Delsarte–Yudin bounds for 72 axes on ℝP¹¹ with the logarithmic repulsion −ln r

N = 72 undirected axes in ℝ¹² act as classical particles. Two at an angle θ have the distance r = sin θ. The energy E sums −ln r over all 2556 pairs, and E₀ is its minimum.

Bounds are rounded outwards (lower ones down, upper ones up). Gaps come from the printed bounds.

With t = cos²θ, a pair has f(t) = −½ ln(1 − t). The zonal polynomials of ℝP¹¹ are P₁ = (12t − 1)/11, P₂ = (224t² − 84t + 3)/143, P₃ = (384t³ − 288t² + 48t − 1)/143, P₄ = (12672t⁴ − 14784t³ + 5040t² − 504t + 7)/2431, … By the addition theorem, each structure factor S_k = 1 + (1/36) Σ_pairs P_k(t) is a sum of squares. For h = Σ c_k P_k,
E = 2592 c₀ − 36 h(1) + Σ_pairs (f − h) + 36 Σ_(k≥1) c_k S_k,
so E₀ ≥ 2592 c₀ − 36 h(1) if h ≤ f and c₁, c₂, … ≥ 0.

Where should h touch f? The uniform moments are ⟨t^j⟩ = 1/12, 1/56, … If S₁ to S_m vanished, a particle's 71 partners would have Σ t^j = 72⟨t^j⟩ − 1 = 5, 2/7, … up to j = m. Rule m, the Gauss or Radau quadrature for these sums, puts w partners at each root t of a polynomial. As f's derivatives are nonnegative, its Hermite interpolant there is an h ≤ f. Each has c_k ≥ 0, and proves E₀ ≥ 36 Σ w f. The last column is the rule's own 1 + Σ w P_(m+1)(t), which no real configuration can make negative. All entries are calculated from the unrounded t and w.
m | polynomial | t (w) | f(t) | lower bound | S_(m+1)
1 | 71t − 5 | 0.070 (71) | 0.03651 | 93.326 | 0.10
At m = 2 the rule needs w = −17 at t = 0. Rule 1 has S₃ = 1.5, S₄ = 0.76, S₅ = 1.1, S₆ = 0.98, S₇ = 0.99, and nothing negative up to k = 12, so by duality those degrees add nothing.

The tangent at t = 0.07 is, to 6 decimals,
h = 0.036285 + 0.537634(t − 0.07)
= −0.001349 + 0.537634t
= 0.043454 + 0.492832 P₁.
Here f − h = (t − 0.07)² f⁽²⁾(ξ)/2 ≥ 0, h(1) = 0.53629 and E₀ ≥ 93.32.

The best of 1000 numerical descents has, numerically, 2 kinds of site (64 + 8). Its pairs lie at t = 0 (×28), 0.016 (×384), 0.058 (×32), 0.064 (×768), 0.078 (×512), 0.096 (×768), 0.144 (×64), where f = 0, 0.008051, 0.03009, 0.03301, 0.04039, 0.05066, 0.07760 (at the unrounded t). Its verified energy gives 93.326 ≤ E₀ ≤ 93.965. Random positions average 121.44, so the correlation energy (the amount that the upper bound saves) is 27.48. Relative to the correlation energy, the gap is 2.3% at degree 1.

Of the remaining gap of 0.639, Σ (f − h) supplies 98.9% (all shares are uncertified, and from unrounded values). Here the trial's pairs are assigned to the relaxed optimum's nearest shell in t:
r | partners, relaxed | partners, trial | share of gap
0.964 | 71.0 | 71 | 98.9%
The S_k supply 1.1%. Forbidding P_k at degree 1 adds the last column to the relative gap. A 0 means zero within the solvers' tolerance.
k | c_k | relaxed S_k | trial S_k | share of gap | loss
1 | 0.493 | 0 | 0.00040 | 1.1% | 340%

No slack term can exceed the gap, so a ground state has every r ≥ 0.32 (by interval bounds on the last f − h; the trial's least is 0.925) and S₁ ≤ 0.639/(36c₁) ≤ 0.037.